Cutting a benzenoid C₃₀H₁₆ dianion of eight rings into fragments: lower bounds in the Hubbard model

The neutral parent is C₃₀H₁₆, with the SMILES c1ccc2cc3c(cc2c1)c1ccc2cccc4c5cccc6ccc3c(c65)c1c24. Its 30 carbons, numbered in that order, have one π orbital each, and the 37 bonds are 1–2–…–10, 11–12–…–28, 29–30, 1–10, 4–9, 6–26, 7–11, 11–29, 14–30, 18–30, 19–28, 23–28 and 27–29. The Hamiltonian is H = −t Σ hᵢⱼ + U Σ nᵢ↑nᵢ↓, where hᵢⱼ = Σσ (c†ᵢσ cⱼσ + h.c.) hops along a bond. Here t = 1 and U = 12, so energies are in units of t.

We bound E₀, the lowest energy of this finite lattice model with 32 π electrons, using interacting pieces of at most six atoms.

Bounds are rounded outwards (lower ones down, upper ones up, after a tiny safety margin that can shift even round values). Gaps and percentages come from the printed numbers.

From above, the best determinant found, with Sᶻ = 1, gives 15.665 and a matrix-product state of bond dimension 300 gives E₀ ≤ 12.154, with a hopping energy of −18.4. For a lower bound, put xᵢ = nᵢ − 1 and qᵢ = xᵢ²/2. Since Σxᵢ = 2, the on-site terms equal 12Σqᵢ + 12, and any multiple μ(Σxᵢ − 2) can be subtracted. If H is cut into pieces, E₀ is at least the sum of their lowest eigenvalues, each taken over all electron numbers N and spins S (Anderson's bound).

Start with the bonds. Each term is shared equally among those of the 37 pieces that contain it. Here μ = 5.4, which leaves a constant of 22.8. Like pieces share a row.

piece | how many | N, S | energy ≥
−h₁₂ + 6(q₁ + q₂) − 2.7(x₁ + x₂) | 9 | 3, 1/2 | −0.701
−h₃₄ + 6q₃ + 4q₄ − 2.7x₃ − 1.8x₄ | 14 | 3, 1/2 | −0.752
−h₄₉ + 4(q₄ + q₉) − 1.8(x₄ + x₉) | 14 | 2, 0 | −0.829

So E₀ ≥ 22.8 − 9×0.701 − 14×0.752 − 14×0.829 = −5.643. The pieces' ground states disagree: ⟨q₄⟩ is 0.073 in {4, 9} but 0.262 in {4, 5} (the symmetry-averaged trial state has 0.051). Moving a little of a term to the piece where it contributes the higher energy raises the sum.

The next table tunes the shares, then adds a free-electron piece that spans the whole graph (its minimum is −Σ|one-electron levels|), and then lets overlapping pieces trade terms Sᵢ·Sⱼ, xᵢxⱼ and longer hops that cancel in the sum. Each entry has its own tuned μ.

pieces | how many | atoms in each | equal | tuned | free piece | trades | gap/hopping energy | seconds
bonds | 37 | 2 | −4.66 | −4.53 | −3.40 | −3.40 | 85% | 2.0
stars (an atom and its neighbours) | 30 | 3–4 | 5.93 | 7.87 | 7.87 | 7.92 | 23% | 3.8
connected triples | 58 | 3 | 3.81 | 5.12 | 5.12 | 5.17 | 38% | 7.0
hexagons | 8 | 6 | 8.62 | 8.80 | 8.80 | 8.83 | 18% | 19
connected sets of four | 107 | 4 | 4.69 | 8.28 | 8.28 | 8.45 | 20% | 120
bonds with all their neighbours | 37 | 4–6 | 6.73 | 9.12 | 9.12 | 9.32 | 15% | 82

For the bonds with all their neighbours, the three steps remove 44%, 0% and 4% of the equal shares' gap.

Here is a whole certificate on the hexagons, with the shares from the column “tuned” rounded. Here μ = 4.1, which leaves a constant of 20.2. Copies are images under the twofold symmetry of H. A piece's slack is its mean in the symmetry-averaged trial state less its bound.

piece | copies | N, S | energy ≥ | slack
−(h₁₂ + h₁,₁₀ + h₂₃ + h₃₄ + h₉,₁₀) − 0.6h₄₉ + 12(q₁ + q₂ + q₃ + q₁₀) + 6.3(q₄ + q₉) − 4.1(x₁ + x₂ + x₃ + x₁₀) − 2.4(x₄ + x₉) | 1 | 6, 0 | −1.514 | 0.239
−(h₄₅ + h₅₆ + h₇₈ + h₈₉) − 0.4h₄₉ − 0.3h₆₇ + 5.7(q₄ + q₉) + 12(q₅ + q₈) + 5.1(q₆ + q₇) − 1.7(x₄ + x₉) − 4.1(x₅ + x₈) − 1.8(x₆ + x₇) | 1 | 6, 0 | −1.526 | 0.473
−0.7h₆₇ − (h₆,₂₆ + h₇,₁₁) − 0.5(h₁₁,₂₉ + h₂₆,₂₇ + h₂₇,₂₉) + 6.9(q₆ + q₇) + 6.5(q₁₁ + q₂₆) + 4(q₂₇ + q₂₉) − 2.3(x₆ + x₇) − 2.1(x₁₁ + x₂₆) − 1.4(x₂₇ + x₂₉) | 1 | 6, 0 | −1.551 | 0.706
−(h₁₁,₁₂ + h₁₂,₁₃ + h₁₃,₁₄) − 0.5(h₁₁,₂₉ + h₁₄,₃₀ + h₂₉,₃₀) + 5.5q₁₁ + 12(q₁₂ + q₁₃) + 6.2q₁₄ + 3.5q₂₉ + 4.3q₃₀ − 2x₁₁ − 4.1(x₁₂ + x₁₃) − 2.1x₁₄ − 1.2x₂₉ − 1.5x₃₀ | 2 | 6, 0 | −1.402 | 0.465
−(h₁₄,₁₅ + h₁₅,₁₆ + h₁₆,₁₇ + h₁₇,₁₈) − 0.5h₁₄,₃₀ − 0.4h₁₈,₃₀ + 5.8q₁₄ + 12(q₁₅ + q₁₆ + q₁₇) + 5.3q₁₈ + 3.3q₃₀ − 2x₁₄ − 4.1(x₁₅ + x₁₆ + x₁₇) − 1.9x₁₈ − 1.2x₃₀ | 2 | 7, 1/2 | −1.431 | 0.300
−h₁₈,₁₉ − 0.6(h₁₈,₃₀ + h₁₉,₂₈) − 0.5(h₂₇,₂₈ + h₂₇,₂₉ + h₂₉,₃₀) + 6.7(q₁₈ + q₁₉) + 4.5(q₂₇ + q₂₉) + 4.4(q₂₈ + q₃₀) − 2.2(x₁₈ + x₁₉) − 1.5(x₂₇ + x₂₉) − 1.4(x₂₈ + x₃₀) | 1 | 6, 0 | −1.256 | 0.518

So E₀ ≥ 20.2 − 1.514 − 1.526 − 1.551 − 2×1.402 − 2×1.431 − 1.256 = 8.687. The slacks of all copies add up to 3.466, which is this certificate's gap up to rounding, and 27% of that lies in the piece on {11, 12, 13, 14, 29, 30} and its image. The best entry in the table of all the cuts gives 9.32 ≤ E₀ ≤ 12.154.